The hyperfine ground state of a trapped electron with 96 nuclei

A spin 1/2, S₁, has H = Σ A S₁·I (model values, MHz) with 6 × ³⁵Cl (I = 3/2, A = 30), 6 × ³⁹K (I = 3/2, A = 24), 12 × ³⁹K (I = 3/2, A = 15), 24 × ²³Na (I = 3/2, A = 3), 24 × ¹⁹F (I = 1/2, A = 2) and 24 × ²³Na (I = 3/2, A = 1). Bound the lowest energy E₀.

Bounds are rounded outwards (lower ones down, upper ones up), term by term in the sums for δ. Errors come from the printed bounds.

E₀ is at least the sum of the minima of H's parts, and for spins a ≤ b a dot product lies between −a(b+1) and ab. Nucleus by nucleus, E₀ ≥ −6×30×(1/2)×(3/2 + 1) − 6×24×(1/2)×(3/2 + 1) − 12×15×(1/2)×(3/2 + 1) − 24×3×(1/2)×(3/2 + 1) − 24×2×(1/2)×(1/2 + 1) − 24×1×(1/2)×(3/2 + 1) = −786.

Call the groups' total spins S₂ to S₇. A star of bonds has no sign problem, so by Perron–Frobenius the ground state has each at its largest size, K = 6×3/2 = 9 for S₂, 6×3/2 = 9 for S₃, 12×3/2 = 18 for S₄, 24×3/2 = 36 for S₅, 24×1/2 = 12 for S₆ and 24×3/2 = 36 for S₇. Lieb–Mattis gives its total spin, S = |9 + 9 + 18 + 36 + 12 + 36 − 1/2| = 239/2. The collinear state gives E₀ ≤ −(1/2)×(30×9 + 24×9 + 15×18 + 3×36 + 2×12 + 1×36) = −462, and group by group E₀ ≥ −30×(1/2)×(9 + 1) − 24×(1/2)×(9 + 1) − 15×(1/2)×(18 + 1) − 3×(1/2)×(36 + 1) − 2×(1/2)×(12 + 1) − 1×(1/2)×(36 + 1) = −499.5.

Slice the couplings into nested layers, each with one coupling to a sum of spins S(…):
  6 S₁·S₂ ≥ −6×(1/2)×(9 + 1) = −30
  9 S₁·S(2,3) ≥ −9×(1/2)×(18 + 1) = −85.5
  12 S₁·S(2,3,4) ≥ −12×(1/2)×(36 + 1) = −222
  S₁·S(2,3,4,5) ≥ −1×(1/2)×(72 + 1) = −36.5
  S₁·S(2…6) ≥ −1×(1/2)×(84 + 1) = −42.5
  S₁·S(2…7) ≥ −1×(1/2)×(120 + 1) = −60.5
So E₀ ≥ −477.

For spin 1/2 and A > 0 the ground state has every group up and the central spin down, mixed with single flip-flops. Its energy is −ΣAK/2 − δ, where the secular equation reads δ = Σ A²K/(2ΣAK + 2δ − A). Here 2ΣAK = 1848 and A²K = 30²×9 = 8100, 24²×9 = 5184, 15²×18 = 4050, 3²×36 = 324, 2²×12 = 48, 1²×36 = 36. The right side falls with δ, so upper and lower bounds alternate, starting from half the largest A:
  δ ≤ 15 gives δ ≥ 8100/1848 + 5184/1854 + 4050/1863 + 324/1875 + 48/1876 + 36/1877 ≥ 4.383 + 2.796 + 2.173 + 0.172 + 0.025 + 0.019 = 9.568
  δ ≥ 9.568 gives δ ≤ 8100/1837.136 + 5184/1843.136 + 4050/1852.136 + 324/1864.136 + 48/1865.136 + 36/1866.136 ≤ 4.41 + 2.813 + 2.187 + 0.174 + 0.026 + 0.02 = 9.63
So E₀ ≥ −(1848/4 + 9.63) = −471.63, and E₀ ≤ −471.568.

From above, couple spins of sizes a and b to c (a ⊗ b → c), step by step. In a coupled state Sᵢ acts as gᵢS(X) (projection theorem), with g = 1 at first. Joining X to Y adds the energy G times the product S(X)·S(Y), where G = Σ A gᵢgⱼ over the bonds between them:
  Align S(2,3,4) to 36: g = 1/4 for spin 9 and 1/2 for spin 18.
  Align S(5,6,7) to 84: g = 1/7 for spin 12 and 3/7 for spin 36.
  S₁ with S(2,3,4), 1/2 ⊗ 36 → 71/2: product (1295.75 − 0.75 − 1332)/2 = −18.5, G = 30×(1/4) + 24×(1/4) + 15×(1/2) = 21, energy −388.5; g scales by (0.75 − 18.5)/1295.75 = −1/73 and 74/73.
  S(1,2,3,4) with S(5,6,7), 71/2 ⊗ 84 → 239/2: product (14399.75 − 1295.75 − 7140)/2 = 2982, G = 3×(−1/73)×(3/7) + 2×(−1/73)×(1/7) + 1×(−1/73)×(3/7) = −2/73, energy −5964/73.
So E₀ ≤ −388.5 − 5964/73 < −470.19, with S = 239/2.

Diagonalizing 7 states certifies −471.6266 ≤ E₀ ≤ −471.6265 MHz. Measured from the upper end, and relative to the 9.6265 that it gains below the collinear state, the errors are 3266% for nuclei, 290% for groups, 56% for layers, 0.036% for δ's lower bound on E₀ and 15% for the coupled state. At total Sᶻ = 239/2, ⟨Sᶻ⟩ ≈ −0.490 for S₁, 8.995 for S₂, 8.997 for S₃, 17.998 for S₄, 36.000 for S₅, 12.000 for S₆ and 36.000 for S₇.